The Hartree–Fock weight in stibine, from energy moments

Stibine, SbH₃, has three equal bonds from Sb, spaced evenly about the z axis at the polar angle ∠HSbz, one of them in the yz plane. It has Sb–H = 1.72 Å and ∠HSbz = 56°. Ĥ is the Coulomb Hamiltonian of 8 electrons (18 more are frozen) in 8 orbitals: 4a₁² 4e⁴ 5a₁² of Hartree–Fock (RHF) in def2-TZVP (whose core potential replaces a further 28 electrons, not counted in the labels), and the span of their 4 most occupied MP2 natural virtuals. Its rounded integrals define a finite-basis problem, not the continuum one. Energies are in mEh, with totals counted from E(RHF) = −240.980 Eh. The Fock levels are 4a₁ −747, 4e −461, 5a₁ −360, 5e 229, 6a₁ 407 and 7a₁ 433. Percentages are uncertified weights of vectors in excitations i → a of the RHF determinant (only the largest are listed).

ψ is the lowest of 924 ¹A′ states (in Cs), with energy E₀. Bound w = |⟨Φ|ψ⟩|², for the RHF determinant Φ, from its Lanczos coefficients a_k (diagonal) and b_k, which encode its energy moments, and a sharp floor under the second level. Bounds are rounded outwards. Widths are taken from the printed bounds; other table entries, intermediate steps and diagnostics use unrounded values.

As exceptions, (V/D)², the share of the variance and the share of the slack come from the printed numbers.

The second ¹A′ level (81% 5a₁ → 5e), rounded down, is β = 291. A verified Cholesky factorization of Ĥ − β plus a rank-one term proves that only ψ lies below it (this step needs the whole matrix, and is not timed below). So w is Φ's whole weight below 291. These are the heaviest excitations in ψ, each with the norm V and mean energy D of its part of ĤΦ, and the first-order weight (V/D)² (all uncertified):
excitation | coupling V | energy D | (V/D)² | weight in ψ
4e² → 5e² | 108 | 926 | 0.014 | 0.014
5a₁² → 5e² | 73 | 729 | 0.010 | 0.0079
4e 5a₁ → 5e 6a₁ | 69 | 931 | 0.0055 | 0.0058
4e 5a₁ → 5e 7a₁ | 85 | 1088 | 0.0061 | 0.0050
4e 5a₁ → 5e² | 53 | 753 | 0.0050 | 0.0049

Their V² make up 53% of the variance, b₁² = 245.63². With a₁ = 0, Cantelli's inequality gives w ≥ 291²/(291² + 245.63²) ≈ 0.583. Next, a₂ = 1120.02, so the Ritz values are 560.01 ∓ √(560.01² + 245.63²) = −51.50 and 1171.52. As E₀ is below the first, averaging (Ĥ − 1171.52)² in Φ gives w ≤ (245.63² + 1171.52²)/1223.02² ≈ 0.958 (Gauss). For the other side, the pivots of the Lanczos matrix minus β start from d₁ = −291, with d₂ = 1120.02 − 291 + 245.63²/291 = 1036.4. Closing the chain with a* = β + b₂²/d₂ = 291 + 434.81²/1036.4 = 473.4 makes β an eigenvalue, with the levels −71.4, 291 and 1373.9 (Gauss–Radau) and the lowest eigenvector (1, −0.2909, 0.2321). No spectrum with these moments has less weight below β (Chebyshev–Markov–Stieltjes), so w ≥ 1/(1 + 0.2909² + 0.2321²) ≈ 0.878.

Repeating this for 8 steps (9 ms to find a_k and b_k), the lowest levels also enclose E₀ (Lehmann, Ritz). The last column uses the uncertified w = 0.94264:
k | a_k | b_k | d_k | a* | E₀ ≥ | E₀ ≤ | w ≥ | w ≤ | width/(1 − w)
1 | 0 | 246 | −291 | 84 | −207.4 | 0 | 0.583 | 1 | 7.3
2 | 1120 | 435 | 1036 | 473 | −71.5 | −51.5 | 0.878 | 0.958 | 1.4
3 | 1784 | 722 | 1310 | 689 | −59.5 | −56.2 | 0.930 | 0.948 | 0.31
4 | 1971 | 953 | 1282 | 999 | −57.88 | −57.04 | 0.9393 | 0.9448 | 0.096
5 | 2226 | 1003 | 1227 | 1111 | −57.54 | −57.29 | 0.9416 | 0.9436 | 0.035
6 | 2332 | 1078 | 1221 | 1243 | −57.451 | −57.374 | 0.94230 | 0.94301 | 0.012
7 | 2258 | 1060 | 1015 | 1397 | −57.431 | −57.404 | 0.94249 | 0.94277 | 0.0049
8 | 2605 | 1013 | 1208 | 1141 | −57.4223 | −57.4145 | 0.942578 | 0.942673 | 0.0017

At k = 3, 70% of the slack is in the lower bound, whose spectrum puts 0.027 at 291. The true second level has no weight, and the heaviest excited levels have 0.0051 at 383 (47% 4e → 5e), 0.0050 at 726 (32% 4e 5a₁ → 5e 7a₁) and 0.0048 at 1117 (25% 4e 5a₁ → 5e 7a₁), uncertified. Lowering β to 117 or 12 would leave w ≥ 0.894 or 0.718. Knowing E₀ = −57.42 would give Eckart's w ≥ 291/348.42 ≈ 0.835, and Gordon's w ≤ 1/(1 + (57.42/245.63)²) ≈ 0.949, and then [0.932, 0.945] at k = 2, [0.9410, 0.9431] at k = 3 and [0.94222, 0.94279] at k = 4.

Varying Sb–H, with new orbitals each time:
Sb–H | b₁ | a₂ | b₂ | β | w ≥ (Cantelli) | w at k = 2 | w later | heaviest excitation
1.72 Å | 246 | 1120 | 435 | 291 | 0.583 | [0.878, 0.958] | [0.9416, 0.9436] at k = 5 | 1.4% 4e² → 5e²
2.00 Å | 250 | 908 | 436 | 210 | 0.414 | [0.782, 0.939] | [0.9045, 0.9085] at k = 5 | 2.4% 4e² → 5e²
2.30 Å | 256 | 732 | 454 | 112 | 0.161 | [0.564, 0.911] | [0.8371, 0.8415] at k = 6 | 4.3% 4e² → 5e²
2.80 Å | 267 | 537 | 481 | −49 | none | [0.043, 0.855] | [0.6423, 0.6470] at k = 9 | 11% 4e 5a₁ → 5e 6a₁

So w falls at each step from 1.72 Å to 2.80 Å.